A Delsarte–Yudin test of the axes through a regular simplex with 7 vertices as a ground state of exp(−2r²) on ℝP⁵

N = 7 undirected axes in ℝ⁶ act as classical particles. Two at an angle θ have the distance r = sin θ. The energy E sums exp(−2r²) over all 21 pairs, and E₀ is its minimum. The candidate is the axes through the vectors in ℝ⁷ with 1 entry 6 and 6 entries −1, normalized, in the hyperplane of zero sum.

Bounds are rounded outwards (lower ones down, upper ones up).

Each has squared length 42. Moving j of the positive entries, in C(1, j) C(6, j) ways, lowers the dot product by 49j, so the inner product of the unit vectors is 1 − (7/6)j. For axes these inner products are squared.

With t = cos²θ, a pair has f(t) = exp(2t − 2). The zonal polynomials of ℝP⁵ are P₁ = (6t − 1)/5, P₂ = (80t² − 48t + 3)/35, P₃ = (112t³ − 120t² + 30t − 1)/21, … Decimals are calculated from unrounded values, and then rounded.
t | partners n | f | P₁ | P₂ | P₃
1/36 | 6 | 0.143066683 | −1/6 | 4/81 | −107/8748
So E/N = ½ Σ n f = 0.42920005. The candidate's structure factors S_k = 1 + Σ n P_k are S₁ = 0, S₂ = 35/27, S₃ = 1351/1458, so it's a 1-design. Any configuration's S_k are sums of squares, and for h = Σ c_k P_k,
2E/N = 7c₀ − h(1) + Σ n (f − h) + Σ_(k≥1) c_k S_k.
A bound needs h ≤ f and c₁, c₂, … ≥ 0.

Equality needs h to touch f at the candidate's value of t, tangentially. That takes degree 1, which the design's strength covers. At t = 1/36, f = 0.143066683 and f′ = 0.286133366, so the tangent is h = 0.182807428 + 0.238444471 P₁. The slack f − h = (t − 1/36)² f⁽²⁾(ξ)/2 is nonnegative, like every derivative of f.

Hence E₀/N ≥ (7c₀ − h(1))/2 ≈ (7 × 0.182807428 − 0.421251899)/2. Both slack sums vanish exactly on the candidate, so it is a ground state, and 0.429200 ≤ E₀/N ≤ 0.429201. Newton's products have no negative coefficient on P₁, P₂, …, so the proof works for every f with nonnegative derivatives: the candidate is universally optimal in Cohn and Kumar's sense.